A Delsarte–Yudin test of orthogonal simplices with 2, 3 and 4 vertices as a ground state of −r on S⁵

N = 9 classical particles lie on the unit sphere in ℝ⁶, and r is the chord between two. The energy E sums −r over all 36 pairs, and E₀ is its minimum. The candidate is the vertices of regular simplices of 2, 3 and 4 points, centred at 0 in mutually orthogonal subspaces.

Bounds are rounded outwards (lower ones down, upper ones up) after allowing for numerical error, which can move even a round value. Unlike other decimals, differences from a bound (also as percentages) use its printed value.

The simplices contain 1 pair with inner product −1, 3 pairs with inner product −1/2 and 6 pairs with inner product −1/3, and the other 26 pairs are orthogonal.

With t = x·y = 1 − r²/2, a pair has f(t) = −(2 − 2t)^(1/2). The zonal polynomials of S⁵ are P₁ = t, P₂ = (6t² − 1)/5, P₃ = (8t³ − 3t)/5, … Decimals are calculated from unrounded values, and then rounded.
t | partners n (mean) | f | P₂ | P₃
−1 | 2/9 | −2 | 1 | −1
−1/2 | 2/3 | −1.732051 | 1/10 | 1/10
−1/3 | 4/3 | −1.632993 | −1/15 | 19/135
0 | 52/9 | −1.414214 | −1/5 | 0
So E/N = ½ Σ n f = −5.97374. The candidate's structure factors S_k = 1 + Σ n P_k are S₁ = 0, S₂ = 2/45, S₃ = 418/405, so it's a 1-design. Any configuration's S_k are sums of squares, and for h = Σ c_k P_k,
2E/N = 9c₀ − h(1) + Σ n (f − h) + Σ_(k≥1) c_k S_k.
A bound needs h ≤ f and c₁, c₂, … ≥ 0.

Interpolating f at its own −1, −1/2, −1/2, −1/3, −1/3, 0, 0 gives Newton coefficients −2, 0.5358984, 0.08290377, 0.02860479, 0.01276445, 0.007965571, 0.005514943, and h = −1.381543 + 0.7440021 P₁ + 0.1733756 P₂ + 0.06621548 P₃ + 0.02396387 P₄ + 0.006612692 P₅ + 0.001034052 P₆. It proves E₀/N ≥ −6.03378, and misses the candidate by (c₂S₂ + c₃S₃ + c₄S₄ + c₅S₅ + c₆S₆)/2 ≈ 0.0600.

In an ideal 2-design, the 8 partners would have Σt = −1, Σt² = 1/2. Radau quadrature puts them at −1 and the root of 14t + 1, with weights 0.46, 7.54. The divided differences of f at −1, −1/14, −1/14 are
order 0: −2, −1.46385, −1.46385
order 1: 0.5773922, 0.6831301
order 2: 0.1138715
Newton's products expand as
t + 1 = 1 + P₁
(t + 1)(t + 1/14) = 5/21 + (15/14) P₁ + (5/6) P₂
So h = −1.395496 + 0.6993974 P₁ + 0.09489295 P₂. The slack f − h = (t + 1)(t + 1/14)² f⁽³⁾(ξ)/6 is nonnegative, like every derivative of f. Hence E₀/N ≥ (9c₀ − h(1))/2 ≈ (9 × (−1.395496) − (−0.60121))/2, and
−5.97913 ≤ E₀/N ≤ −5.97374.

These bounds differ by 0.00539, which is 1.2% of the 0.455 saved over random positions. Of the slack, 22.6% comes from t = −1/2, 24.3% from t = −1/3, 14.0% from t = 0 and 39.1% from S₂. The candidate is not a ground state: numerical descent reaches a verified E/N ≤ −5.97469, which is below the candidate's E/N by 0.000950, or 18% of the gap. So −5.97913 ≤ E₀/N ≤ −5.97469.

Lower degrees give −6.001 (degree 1, contacts at −0.125).